The occupation of 12a′ in HSNa from density matrices under an energy cap

HSNa lies in the yz plane, with z pointing from S to Na and H on the +y side. It has S–H = 1.36 Å, S–Na = 2.48 Å and ∠HSNa = 93°. Ĥ is the Coulomb Hamiltonian of 8 electrons (20 more are frozen) in 7 orbitals: 9a′² 10a′² 11a′² 3a″² of Hartree–Fock (RHF) in cc-pVDZ, and the span of their 3 most occupied MP2 natural virtuals. Its rounded integrals define a finite-basis problem, not the continuum one. Energies are in mEh, with totals counted from E(RHF) = −560.003 Eh. The Fock levels are 9a′ −833 (75% on S), 10a′ −436 (68% on S), 11a′ −297 (93% on S), 3a″ −280 (96% on S), 12a′ 441, 13a′ 527 and 4a″ 608. Percentages are uncertified weights of orbitals on atoms and, below, of vectors in excitations i → a of the RHF determinant (only the largest are listed).

ψ is the lowest of 260 ¹A′ states (in Cs), and A is the occupation of 12a′, the number of electrons in that orbital. Operators are projected on these states. Enclose ⟨A⟩ in ψ by semidefinite programs over the 365 elements of the one- and two-electron density matrices, given the electron number N, the spin S and an upper bound U on the energy. Bounds are rounded outwards. Widths are taken from the printed bounds; other table entries, intermediate steps and diagnostics use unrounded values.

The one-electron matrix of A has the rounded eigenvalues 0 (×6), 1. Filling the unrounded ones from either end with 4 pairs gives A₋ = 0 ≤ A ≤ A₊ = 2. Every state has ⟨O†O⟩ ≥ 0 for O ~ aa (D), a†a† (Q) and a†a (G), and ⟨O†O + OO†⟩ ≥ 0 for aaa (T1) and a†aa (T2). For O ~ a†a that keep its spin and spatial symmetry, the eigenstate ψ also obeys 11 Brillouin equations ⟨[Ĥ, O]⟩ = 0 (B) and, being the lowest, stability, ⟨[O†, [Ĥ, O]]⟩ ≥ 0 (St). So ⟨A⟩ lies between the extremes of A over all density matrices that pass these tests and have ⟨Ĥ⟩ ≤ U; no gap is needed. With U = −43.23, from full CI, verified dual solutions give these intervals, whose widths are in units of 0.0288, the distance from RHF's 0 to the uncertified true 0.0288:
conditions | largest block | seconds | energy ≥ | ⟨A⟩ | width
D and occupations ≤ 2 | 18 | 0.10 | −1916 | [A₋, A₊] | 69
DQ | 18 | 0.16 | −192 | [A₋, 0.54] | 19
DQG | 29 | 0.32 | −48.7 | [0.008, 0.071] | 2.2
DQG + B | 29 | 0.32 | −48.7 | [0.008, 0.071] | 2.2
DQG + T1 + T2 | 185 | 7.0 | −43.323 | [0.0252, 0.0331] | 0.27
DQG + T1 + T2 + B | 185 | 7.2 | −43.323 | [0.0252, 0.0331] | 0.27

B removes under 3% of the DQG width. It cannot raise the energy bound, since the relaxed set is closed under orbital rotations. T1 and T2 take the distance from that bound to U from 5.47 to 0.093, for which a square-root law predicts a width of 0.063×√(0.093/5.47) ≈ 0.0082; it is 0.0079. Keeping occupations between 0 and 2, DQG + B gives [0.007, 0.081] without D, [0.00, 0.15] without Q and [A₋, 0.53] without G.

On states of this N and S, with the squares O†O sorted by O's spin, the DQG certificates read, with rounded multipliers, A − 0.008 ⪰ 0.00130(U − Ĥ) + squares, whose mean in ψ includes 54% from singlet G, 21% from triplet G and 12% from singlet Q; and 0.071 − A ⪰ 0.00462(U − Ĥ) + squares, whose mean in ψ includes 47% from singlet G, 23% from singlet Q and 16% from triplet G. DQG's extreme one-electron density matrices (uncertified) differ most in:
element | of A | at the minimum | in ψ | at the maximum
12a′ | 1 | 0.009 | 0.029 | 0.071
10a′ | 0 | 1.991 | 1.976 | 1.943
9a′–12a′ | 0 | 0.001 | 0.009 | 0.020
10a′–12a′ | 0 | 0.004 | 0.009 | 0.017
The minimum has |⟨[Ĥ, O]⟩| = 5.9 for the rotation of 10a′ into 12a′, and a violated doublet T2 condition, led by a†(4a″) a(10a′) a(12a′). The maximum has |⟨[Ĥ, O]⟩| = 8.8 for the rotation of 9a′ into 12a′, and a violated doublet T2 condition, led by a†(13a′) a(4a″) a(3a″).

Looser caps give these intervals, beside the extremes over genuine states under the same cap:
cap U | all ¹A′ states (uncertified) | DQG | DQG + B | DQG + B + St
none | – | [A₋, A₊] | [A₋, A₊] | [A₋, A₊]
0 (RHF) | [0.00, 0.19] | [A₋, 0.22] | [A₋, 0.22] | [A₋, 0.22]
−42.1 (CISD) | [0.017, 0.044] | [0.007, 0.076] | [0.007, 0.076] | [0.007, 0.076]
−43.23 (full CI) | [0.0274, 0.0303] | [0.008, 0.071] | [0.008, 0.071] | [0.008, 0.071]